Extinction rate of an epidemic with temporary immunity

Each site of an infinite chain is empty (0) or holds a particle (infected, I, or recovered and immune, R). Strings of adjacent sites change as follows:
I → R at rate 1
R → 0 at rate 2
I0 → II and 0I → II at rate 1 each
I → 0 at rate 1
Bound the gap α above the empty state: the supremum of the rates at which the mean particle number decays exponentially from every finite start.

Bounds are rounded outwards (lower ones down, upper ones up). The percentage width comes from the printed bounds.

Let [w] count the occurrences of a pattern w, with * for any site, and let a prime denote the expected rate of change. Empty sites can be eliminated, as in [I0] = [I] − [II] − [IR]. Then
[I]′ = −2[II] − [IR] − [RI]
[R]′ = [I] − 2[R]
[II]′ = 2[I] − 6[II] − [IR] − [RI] + 2[I*I] − 2[III] − 2[IRI]
[IR]′ = [II] − 4[IR] + [I*R] − [IIR] − [IRR]
[RI]′ = [II] − 4[RI] + [R*I] − [RII] − [RRI]

Lower bounds. These equations need not close. It is enough to find a combination F, at least a multiple of the particle number, with F′ ≤ −γF in every finite configuration; then α ≥ γ.
- F = 100[I] + [R] has F′ = [I] − 2[R] − 200[II] − 100[IR] − 100[RI]. On the configurations I, R, II, IR, RI, RR, −F′/F is −0.01, 2.00, 0.99, 1.00, 1.00, 2.00. In general −F′ + 0.01F = 2.01[R] + 200[II] + 100[IR] + 100[RI] ≥ 0, which does not show decay.
- F = 50[I] + [R] − 23[II] − 9[IR] − 9[RI] = 27[I] + [R] + 9[0I] + 14[I0] + 5[IR] has F′ = −45[I] − 2[R] + 20[II] + 9[IR] + 9[RI] − 46[I*I] − 9[I*R] + 46[III] + 9[IIR] + 46[IRI] + 9[IRR] − 9[R*I] + 9[RII] + 9[RRI]. On the configurations I, R, II, IR, RI, RR, −F′/F is 0.90, 2.00, 0.91, 0.90, 0.90, 2.00. In general −F′ − 0.87F = 0.29[R] + 1.17[0I] + 0.84[0R] + 0.33[I0] + 1.51[II] + 0.84[RR] + 46[I0I] + 9[I0R] + 9[R0I] ≥ 0, so α ≥ 0.87.

Upper bounds. Ending the process once its particles span more than 2 sites only speeds the decay. The shapes I, R, II, IR, RI, RR then have the generator G = [[−4,1,2,0,0,0], [0,−2,0,0,0,0], [2,0,−6,1,1,0], [2,1,0,−5,0,1], [2,1,0,0,−5,1], [0,4,0,0,0,−4]]. The vector f = (10, 2, 9, 8, 8, 3) has −Gf = (20, 4, 18, 15, 15, 4) ≤ 2.00f, so α ≤ 2.00. Widths 1, 2, 3, 5, 7 with f optimized give 2.00, 2.00, 1.53, 1.12, 1.012 (the last in 2 s).

An F with F′ ≥ −γF likewise gives α ≤ γ. Linear programs over the patterns up to each length, verified in integers, give:
length | α ≥ | α ≤ | seconds
1 | fails (≈ −0.0010) | 2.00 | 0.2
2 | 0.924 | 1.36 | 0.2
3 | 0.966 | 1.15 | 0.3
4 | 0.972 | 1.058 | 0.7
5 | 0.973 | 1.017 | 6

So 0.973 ≤ α ≤ 1.012, a width of 3.9% of the upper bound. Of the lengths tried, 2 is the first to prove exponential extinction.